Completing the square for He₃H₂⁷⁺ as a piece of the body-centred cubic lattice

Nuclei 1–5, of charges 2, 1, 2, 1, 2, are fixed at (0,0,1), (1,1,0), (2,2,1), (3,3,2) and (4,4,1), in units of 0.8/√3. An electron in ℝ³, at distances r₁, …, r₅ from them, has H = −½Δ − 2/r₁ − 1/r₂ − 2/r₃ − 1/r₄ − 2/r₅ in atomic units. We bound its ground energy E from below by an inequality that holds point by point.

Bounds are rounded outwards (lower ones down, upper ones up). Gaps, and the percentages of them closed, come from the printed numbers.

For any real vector field F, ‖∇ψ + Fψ‖² ≥ 0 shows that E is at least the infimum of W = V + ½div F − ½|F|², V being H's potential. With unit vectors uᵢ pointing away from the nuclei, div uᵢ = 2/rᵢ. So F = 2u₁ + u₂ + 2u₃ + u₄ + 2u₅ cancels V exactly, but reaches |F| = 8 far away and proves only E ≥ −32.

The point group C₂h makes the sites within {1,5} and {2,4} equivalent. The distances are
site | to 1 | to 2 | to 3 | to 4 | to 5
1 | 0 | 0.8 | 1.31 | 2.01 | 2.61
2 | 0.8 | 0 | 0.8 | 1.6 | 2.01
3 | 1.31 | 0.8 | 0 | 0.8 | 1.31

Keep those cusps but let F = Σ fᵢuᵢ weaken with tᵢ = rᵢ/(rᵢ + 1.2). Then V + ½div F = Σ [(fᵢ − Zᵢ)/rᵢ + ½uᵢ·∇fᵢ], Zᵢ being the charges. Tuning the coefficients, and then searching among round ones nearby, gives
f₁ = 2 − 4t₁ − 9.5t₁² + t₁t₂ + 3.5t₁t₃ − 0.5t₁t₄,
f₂ = 1 − 4t₂ − 4.5t₂² + 2t₂t₁ + 2t₂t₃ + 0.5t₂t₄ + 1.5t₂t₅,
f₃ = 2 − t₃ + 1.5t₃² + 4.5t₃(t₁+t₅) + 5t₃(t₂+t₄),
and the others by symmetry. Far away every t is 1, so Σ fᵢ = 2×(−7.5) + 2×(−1.5) + 21.5 = 3.5 and W = −6.125. At some nearer points, in floating point, with W from the two rounded columns before it:
point | all tᵢ | all fᵢ | V + ½div F | ½F² | W
midway 1–2 | 0.25 0.25 0.46 0.60 0.66 | 0.79 0.39 5.65 −1.36 −3.37 | −6.689 | 0.376 | −7.065
midway 2–3 | 0.46 0.25 0.25 0.50 0.58 | −1.40 0.35 3.95 −0.89 −2.77 | −6.406 | 0.701 | −7.107
midway 1–3 | 0.35 0.28 0.35 0.54 0.62 | −0.15 0.27 4.81 −1.04 −3.12 | −6.805 | 0.559 | −7.364
midway 1–4 | 0.46 0.39 0.25 0.46 0.58 | −1.33 −0.26 4.07 −0.60 −2.84 | −5.612 | 2.070 | −7.682
1.2 beyond 1, seen from the centroid | 0.50 0.61 0.68 0.73 0.76 | −1.07 −0.79 10.38 −1.43 −4.42 | −2.720 | 3.700 | −6.420
At a nucleus W stays finite, but can depend on the direction of approach: −6.69 ± 0.45 at 1, −7.40 ± 0.38 at 2 and −7.27 at 3. The lowest value that a search finds is −7.956, at the distances 2.1, 1.7, 0.92, 0.34, 0.82 from the nuclei. Points prove nothing between them, so interval arithmetic covers space, up to symmetry, with about 300000 boxes, and proves W ≥ −7.96 in all of them and beyond. Hence E ≥ −7.96.

W is concave in the coefficients, so tuning them is a convex problem. The proved floors below come from unrounded coefficients, tuned with a penalty on their size and a margin far away to spare boxes; the last column is the optimum without those, on sample points and uncertified. If ten million boxes give no proof, the penalty is raised, and the table counts only the last try. Gaps are measured from the top of −7.575 ≤ E ≤ −7.563, which 14 Sturmian shells give in 2.1 s.
terms in fᵢ | coefficients | E ≥ | gap/(−E) | boxes | time | optimum
tᵢ | 3 | −10.3 | 36% | 7000 | 0.6 s | −10.2
up to tᵢ² | 6 | −9.07 | 20% | 20000 | 0.5 s | −9.03
up to tᵢ⁴ | 12 | −8.64 | 14% | 90000 | 1.0 s | −8.36
up to tᵢ², tᵢtⱼ | 16 | −7.8 | 3.1% | 1000000 | 7.0 s | −7.75
up to tᵢ³, tᵢtⱼ | 19 | −7.665 | 1.3% | 5000000 | 25 s | −7.661
up to tᵢ⁴, tᵢtⱼ, tᵢ²tⱼ, tᵢtⱼ² | 42 | −7.625 | 0.82% | 8000000 | 43 s | −7.597

From the optimum −9.03, two more powers of tᵢ close 46% of the gap, and the products tᵢtⱼ instead close 87%. Leaving out one product and its symmetric partners lowers the optimum −7.75 to −7.86 for t₂t₃ (0.8 apart), −7.82 for t₂t₄ (1.6 apart) and −7.81 for t₁t₃ (1.31 apart), but widens the fourth row's optimal gap by under a fifth for t₁t₂ (0.8 apart), t₁t₄ (2.01 apart) or t₁t₅ (2.61 apart).